Moment bounds for a linear bridge between formally t₂g⁴ and t₂g⁵ ions

The cluster has eight orbitals and 13 electrons, with model parameters in eV:
- ions A and B: orbitals xz, yz and xy at ε = −10.5, with xy raised by 1; U = 4, J = 0.6
- ligand L: orbitals x and y at ε = −8; U = 4, J = 0.8
Each atom has Σ εᵢnᵢ + U Σ nᵢ↑nᵢ↓, plus Kanamori's (U − 5J/2)nᵢnⱼ − 2J Sᵢ·Sⱼ + J(c†ᵢ↑c†ᵢ↓cⱼ↓cⱼ↑ + h.c.) for each pair of its orbitals. The hopping −t Σσ (c†ᵢσ cⱼσ + h.c.) has t = 0.7 for A(xz)–L(x), A(yz)–L(y), B(xz)–L(x) and B(yz)–L(y).

E(S) is this finite model's lowest energy with total spin S, measured from −64.3 eV, the rounded minimum without hopping. Do high-degree operators on single atoms or bilinears between atoms give the better lower bound?

Bounds are rounded outwards (lower ones down, upper ones up). Gaps and percentages come from the printed numbers, and those marked ≤ are rounded up.

Writing n(s) for n electrons with spin s, the interacting atoms have these lowest energies at and near their fillings:
- A and B: 3(1/2) at −22.666; 3(3/2) at −23.9; 4(0) at −24.252; 4(1) at −24.8; 5(1/2) at −23.5; 6(0) at −19
- L: 2(0) at −12.8; 2(1) at −14.4; 3(1/2) at −16; 4(0) at −16

Without hopping, a lowest state has 4(1) on A, 4(0) on L and 5(1/2) on B, at −24.8 − 16 − 23.5. With it, numerical eigenvectors give E(1/2) ≤ −0.45682 and E(3/2) ≤ −0.53427. For certified lower bounds we minimize ⟨H⟩ over symmetric moments that make ⟨X†Y⟩ positive semidefinite for X and Y in one list for the whole cluster, in a state annihilated by Σnᵢ − 13, by the total Sᶻ − S and S⁺, and by operators that lead to an impossible sector. The list always has 1, c, c† and the bilinears within each atom.

One route adds the bilinears between atoms, which gives the D, Q and G conditions. The other makes each interacting atom's density matrix positive, and adds the spin-½ parts of its cubic operators c†cc and quintic ones c†c†ccc, with adjoints, in which just one orbital, a hopping one, appears an odd number of times. For example, with A's orbitals numbered in order, the commutator of c₁↑ with that atom's energy is −10.5c₁↑ + 4n₁↓c₁↑ + 2.2n₂↑c₁↑ + 2.8n₂↓c₁↑ − 0.6S⁻₂c₁↓ + 0.6c†₁↓c₂↓c₂↑ + 2.2n₃↑c₁↑ + 2.8n₃↓c₁↑ − 0.6S⁻₃c₁↓ + 0.6c†₁↓c₃↓c₃↑. Spin dressing adds Sᶻc↑ + S⁻c↓, with an ion's spin and another atom's hopping electron.

constraints | moments for each S | seconds | E(1/2) ≥ | E(3/2) ≥ | gap/|E(3/2)|
atomic density matrices | 135, 135 | 0.3 | −0.5343 | −0.53428 | ≤0.01%
those + cubic | 283, 283 | 1.2 | −0.5343 | −0.53428 | ≤0.01%
those + cubic + quintic | 1373, 1373 | 39 | −0.5343 | −0.53428 | ≤0.01%
DQG | 208, 208 | 0.7 | −0.5437 | −0.5798 | 8.5%
DQG + atomic density matrices | 249, 249 | 0.9 | −0.45685 | −0.53428 | ≤0.01%
both routes | 1451, 1451 | 53 | −0.45683 | −0.53428 | ≤0.01%
both + spin dressing | 1659, 1659 | 82 | −0.45683 | −0.53428 | ≤0.01%

For the quartet, which hopping takes down to −0.534 eV, the atomic route ends within 0.01 meV, while DQG leaves 45.53 meV. The trial states put the doublet 77.45 meV above the quartet, and the table proves at least 77.44 meV. These are some uncertified optimal moments for S = 3/2, each rounded on its own, where a hop is Σσ (c†c + h.c.).

mean of | first row | with cubic | DQG | last row | trial state, symmetrized
electrons in A(xz) | 1.806 | 1.806 | 1.760 | 1.806 | 1.806
electrons in A(xy) | 1.000 | 1.000 | 1.062 | 1.000 | 1.000
electrons in L(x) | 1.887 | 1.887 | 1.917 | 1.887 | 1.887
spin squared on A | 1.234 | 1.234 | 1.247 | 1.234 | 1.234
hop A(xz)–L(x) | 0.296 | 0.296 | 0.251 | 0.296 | 0.296
spin product of A and B | 0.444 | 0.444 | 0.484 | 0.444 | 0.444

Scaling every hopping changes the comparison as follows.

S | factor | E(S) ≤ | with cubic | gap | DQG | gap
1/2 | 0.25 | −0.0347 | −0.0456 | 31% | −0.321 | 825%
1/2 | 0.5 | −0.1325 | −0.1671 | 26% | −0.359 | 171%
1/2 | 2 | −1.3186 | −1.755 | 33% | −1.3559 | 2.8%
1/2 | 4 | −5.6139 | −6.251 | 11% | −5.6508 | 0.66%
3/2 | 0.25 | −0.045521 | −0.045552 | ≤0.07% | −0.259 | 469%
3/2 | 0.5 | −0.16700 | −0.16703 | ≤0.02% | −0.318 | 90%
3/2 | 2 | −1.4338 | −1.571 | 9.6% | −1.4551 | 1.5%
3/2 | 4 | −4.6460 | −4.768 | 2.6% | −4.6564 | 0.22%